The ground-state spin of Fe₁₂Ni₃ as a 15-site fragment of the triangular lattice

Sites 1, 2, 3, 4, 6, 7, 10…15 are Fe³⁺ (s = 5/2); sites 5, 8, 9 are Ni²⁺ (s = 1). H = Σ J Sᵢ·Sⱼ over 24 bonds (model values, cm⁻¹):
J = 40 on 3–5, 4–5, 7–8, 8–12, 9–10, 9–13
J = 20 on 1–2, 1–3, 1–4, 2–4, 3–4, 6–7, 6–11, 7–11, 7–12, 10–13, 10–14, 11–12, 13–14, 13–15, 14–15
J = 4 on 5–8, 5–9, 8–9
Without diagonalizing, which total spin from 0 to 33 has the least energy E(S)? M is the total Sᶻ.

Bounds are rounded outwards (lower ones down, upper ones up). Differences and the percentage come from the printed bounds.

Lieb–Mattis fails on the loop 1–2–4–1, with its 3 antiferromagnetic bonds. A best collinear state turns 2, 3, 5, 7, 11, 13, 14 down and frustrates 1–4, 3–5, 7–11, 8–9, 8–12, 9–10, 13–14, for an energy −2487 + 2×679 = −1129 and |M| = 1. A matrix-product state certifies E(1) ≤ −1716.9. Any sector with a lower bound above that is out.

Split H − 122M into solvable pieces, whose minima add up to a lower bound. S(A) sums the spins on the sites A, and a ⊗ b → c gives the sizes of two spins and of their sum. M′ is a piece's own M:
  S₁·S₃ − 2M′ is least at 5/2 ⊗ 5/2 → 1: −7.75 − 2×1 = −9.75; likewise S₁₀·S₁₄ and S₁₁·S₁₂
  7 S₃·S₅ − 17M′ is least at 5/2 ⊗ 1 → 3/2: 7×(−3.5) − 17×(3/2) = −50; likewise S₈·S₁₂ and S₉·S₁₀
  20 S₄·S₅ is least at 5/2 ⊗ 1 → 3/2: 20×(−3.5) = −70; likewise S₇·S₈ and S₉·S₁₃
  2 S₁·S(2,3) − 9M′ is least at 5/2 ⊗ 5 → 7/2: 2×(−11.5) − 9×(7/2) = −54.5; likewise S₁₁·S(6,12) and S₁₄·S(10,15)
  15 S₃·S(1,5) − 43M′ is least at 5/2 ⊗ 7/2 → 2: 15×(−9.25) − 43×2 = −224.75; likewise S₁₀·S(9,14) and S₁₂·S(8,11)
  2 S₄·S(2,5) − 8M′ is least at 5/2 ⊗ 7/2 → 3: 2×(−6.25) − 8×3 = −36.5; likewise S₇·S(6,8) and S₁₃·S(9,15)
  9 S(1,2,4)² − 63M′ is least at spin 5/2: 9×8.75 − 63×(5/2) = −78.75; likewise S(6,7,11)² and S(13,14,15)²
  S(1,3,4)² − 5M′ is least at spin 3/2: 3.75 − 5×(3/2) = −3.75; likewise S(7,11,12)² and S(10,13,14)²
  9 S(3,4,5)² − 46M′ is least at spin 2: 9×6 − 46×2 = −38; likewise S(7,8,12)² and S(9,10,13)²
  2 S(5,8,9)² − 8M′ is least at spin 1: 2×2 − 8×1 = −4
Bonds in several pieces get their full J: 18 + 2 = 20 on 1–2, 1–4, 2–4, 3–4; 15 + 2×2 + 1 = 20 on 1–3; 18 + 15 + 7 = 40 on 3–5; 20 + 18 + 2 = 40 on 4–5 (and bonds equivalent by symmetry). The pieces' fields total 63 + 43 + 9 + 5 + 2 = 122 on 1, 11, 14; 63 + 9 + 8 = 80 on 2, 6, 15; 46 + 43 + 17 + 9 + 5 + 2 = 122 on 3, 10, 12; 63 + 46 + 8 + 5 = 122 on 4, 7, 13; 46 + 43 + 17 + 2×8 = 122 on 5, 8, 9. The field missing on single spins costs at most 3×42×(5/2) = 315. Subtract the squares' s(s+1) terms, 1326. The sum is −3×9.75 − 3×50 − 3×70 − 3×54.5 − 3×224.75 − 3×36.5 − 3×78.75 − 3×3.75 − 3×38 − 4 − 315 − 1326 = −3343, so at M = S, E(S) ≥ −3343 + 122S. That reaches −1716.9 at S ≈ 13.33, and excludes S ≥ 14.

A moment bound minimizes ⟨H⟩ requiring only ⟨O†O⟩ ≥ 0 for spin polynomials O of a given degree (at degree 3, scalars and vectors on connected sites), and that S² acts as S(S+1) in the moments used. Optimality adds two facts about a sector's lowest state: ⟨[H, Sᵢ·Sⱼ×Sₖ]⟩ = 0, and ⟨[O, [H, O]]⟩ ≥ 0 for O = Σ c Sᵢ·Sⱼ. Certified bounds on E(S) (costs are for S = 1), with a dash where one wasn't run:
S | multiplets | degree 1 (25 moments, <0.1 s) ≥ | degree 2 (1035, 2 s) ≥ | + optimality (1035, 4 s) ≥ | + degree 3 (3021, 12 s) ≥ | trial ≤
0 | 4.9×10⁷ | −2010.8 | −1734.4 | −1731.8 | −1722.6 | −1716.9
1 | 1.4×10⁸ | −2010.8 | −1734.4 | −1731.9 | −1722.6 | −1716.9
2 | 2.3×10⁸ | −2010.8 | −1734.1 | −1731.6 | −1722.4 | −1716.8
3 | 2.9×10⁸ | −2010.8 | −1728.6 | −1726.2 | −1717.3 | −1716.5
4 | 3.4×10⁸ | −2008.5 | −1713.3 | – | – | –
5 | 3.7×10⁸ | −1997.5 | −1688.9 | – | – | –
6 | 3.7×10⁸ | −1977.3 | −1655.7 | – | – | –
7 | 3.6×10⁸ | −1948.1 | −1614.1 | – | – | –
8 | 3.3×10⁸ | −1909.9 | −1564.1 | – | – | –
9 | 3.0×10⁸ | −1862.9 | −1505.8 | – | – | –
10 | 2.5×10⁸ | −1807.4 | −1439.5 | – | – | –
11 | 2.1×10⁸ | −1743.4 | −1365.0 | – | – | –
12 | 1.6×10⁸ | −1671.1 | – | – | – | –
13 | 1.3×10⁸ | −1590.5 | – | – | – | –
The spins not listed are already excluded.

Degree 1 removes S = 12 and 13; degree 2 removes S = 4 to 11; optimality removes none; degree 3 removes none. E(1) is enclosed to 5.7 cm⁻¹ (0.33% of 1716.9). The bounds don't decide among S = 0 to 3. The trial energy for S = 0 is level with that for 1 to within rounding, and E(0) is enclosed to 5.7.

Uncertified mean ⟨Sᶻᵢ⟩ at M = S = 1 in the last relaxation (trial state in brackets): −0.40 (−0.34) on {1,11,14}, 0.62 (0.51) on {2,6,15}, 0.53 (0.46) on {3,10,12}, −0.40 (−0.25) on {4,7,13}, −0.03 (−0.04) on {5,8,9}. Over all sites they add up to M, apart from rounding.